A one-dimensional cluster A₃B₂ with contact forces

The real line holds three bosons A of mass 5 and two bosons B of mass 2. H = Σpᵢ²/2mᵢ + Σgᵢⱼδ(xᵢ − xⱼ) over ten pairs (ħ = 1), where g(AA) = −1, g(AB) = −1 and g(BB) = −4. Is A₃B₂ stable, and where is the bottom E of its spectrum?

Decimal bounds, including those on the margin of stability, are rounded outwards (lower ones down, upper ones up). Percentages come from the printed bounds.

A pair of reduced mass μ has the cusp exp(−κ|x|), with κ = −μg: κ(AA) = 1 × 5/2 = 5/2, κ(AB) = 1 × 10/7 = 10/7 and κ(BB) = 4 × 1 = 4. So A₂ is bound at −½ × 5/2 × 1 = −5/4, AB is bound at −½ × 10/7 × 1 = −5/7 and B₂ is bound at −½ × 4 × 4 = −8.

Hall–Post: the internal kinetic energy is the sum of the pairs' relative ones with weights (mᵢ + mⱼ)/19, and each weight divides that pair's energy. That gives E ≥ −3 × (5/4)/(10/19) − 6 × (5/7)/(7/19) − 8/(4/19) = −22249/392 ≥ −56.7577.

Barta: E is at least the least Hψ/ψ of any positive ψ. The product ψ of the ten cusps cancels every δ, and decays in each gap at the rate a = Σκ of the pairs spanning it. With vᵢ = −∂ᵢ ln ψ/mᵢ, the six orderings up to reflection have
ordering | a | v | Hψ/ψ = −Σ½mv² | probability
AAABB | 55/7, 75/7, 60/7, 58/7 | −11/7, −4/7, 3/7, 1/7, 29/7 | −605/98 − 40/49 − 45/98 − 1/49 − 841/49 = −1207/49 | 0.2970
AABAB | 55/7, 75/7, 93/7, 58/7 | −11/7, −4/7, −9/7, 1, 29/7 | −605/98 − 40/49 − 81/49 − 5/2 − 841/49 = −1387/49 | 0.1916
AABBA | 55/7, 75/7, 93/7, 55/7 | −11/7, −4/7, −9/7, 19/7, 11/7 | −605/98 − 40/49 − 81/49 − 361/49 − 605/98 = −1087/49 | 0.2021
ABAAB | 55/7, 93/7, 93/7, 58/7 | −11/7, −19/7, 0, 1, 29/7 | −605/98 − 361/49 − 5/2 − 841/49 = −1627/49 | 0.1545
ABABA | 55/7, 93/7, 93/7, 55/7 | −11/7, −19/7, 0, 19/7, 11/7 | −605/98 − 361/49 − 361/49 − 605/98 = −1327/49 | 0.0815
BAAAB | 58/7, 93/7, 93/7, 58/7 | −29/7, −1, 0, 1, 29/7 | −841/49 − 5/2 − 5/2 − 841/49 = −1927/49 | 0.0733
The least value, in BAAAB, proves E ≥ −1927/49 ≥ −39.3266. The probabilities go as 1/Πa, halved for ABABA and BAAAB with no separate mirror image, and averaging with their unrounded values gives E ≤ −27.4424.

The v need not be a gradient. Squaring ∂ᵢ + mᵢvᵢ proves E ≥ −max Σ½mv² whenever the separation speeds of two neighbours, before and after their exchange, add up to at least −2g: 2 for AA, 2 for AB and 8 for BB. The optimum rounds to this, with v reversed and negated in mirror images.
ordering | v | Σ½mv²
AAABB | −1.65, −0.65, 0.35, 0.42, 4.42 | 27.88155
AABAB | −1.69, −0.69, −0.82, 1.11, 3.98 | 27.92355
AABBA | −1.78, −0.78, −1.21, 2.79, 1.92 | 27.9062
ABAAB | −1.71, −2.09, 0.04, 1.04, 3.68 | 27.92875
ABABA | −1.79, −2.43, 0, 2.43, 1.79 | 27.8303
BAAAB | −3.38, −1, 0, 1, 3.38 | 27.8488
In AAABB, for instance, AA has 2 × 1 = 2, AB has 0.07 + 1.93 = 2 with AABAB and BB has 2 × 4 = 8. Hence E ≥ −27.92875.

For an upper bound, let the rate in a gap depend freely on the two groups that it separates: a = 8.5 for A–A₂B₂, 8 for B–A₃B, 11.5 for A₂–AB₂, 13.4 for AB–A₂B and 9.1 for B₂–A₃.
ordering | probability, rounded to sum to 1 | v | Σ½mv² | contacts Σga
AAABB | 0.2870 | −1.7, −0.6, 0.48, 0.55, 4 | 25.00 | −8.5 − 11.5 − 9.1 − 32 = −61.1
AABAB | 0.1949 | −1.7, −0.6, −0.95, 1.08, 4 | 27.94 | −8.5 − 11.5 − 13.4 − 8 = −41.4
AABBA | 0.1834 | −1.7, −0.6, −0.95, 2.45, 1.7 | 22.26 | −8.5 − 11.5 − 53.6 − 8.5 = −82.1
ABAAB | 0.1672 | −1.7, −2.45, 0, 1.08, 4 | 32.14 | −8.5 − 13.4 − 13.4 − 8 = −43.3
ABABA | 0.0787 | −1.7, −2.45, 0, 2.45, 1.7 | 26.46 | −8.5 − 13.4 − 13.4 − 8.5 = −43.8
BAAAB | 0.0888 | −4, −1.08, 0, 1.08, 4 | 37.83 | −8 − 13.4 − 13.4 − 8 = −42.8
The unrounded entries give E ≤ −27.6280, and sums of 3, 8 and 24 such functions, with identical particles told apart and then symmetrized, give −27.6735, −27.7391 and −27.7521 (3.8 s).

Against E ≤ −27.7521, relative gaps are 105% for Hall–Post, 42% for Barta and 0.51% for the unrounded v, whose bound is −27.8947 (10 ms). Uncertified, the optimum's multipliers (and the trial state) give probability 0.272 (0.275) to AAABB, 0.195 (0.193) to AABAB and 0.162 (0.179) to AABBA, the trial state's three likeliest orderings, while ⟨δ⟩ is 4.47 (4.50) for AA, 3.82 (3.78) for AB and 4.86 (4.82) for BB.

The same bound on the fragments gives thresholds of at least −17.2867 for A + A₂B₂, −13 for B₂ + A₃, at least −12.2807 for A₂ + AB₂, at least −9.7302 for B + A₃B and at least −4.2561 for AB + A₂B. So A₃B₂ is stable, by at least 10.4654, or about 38% of |E|.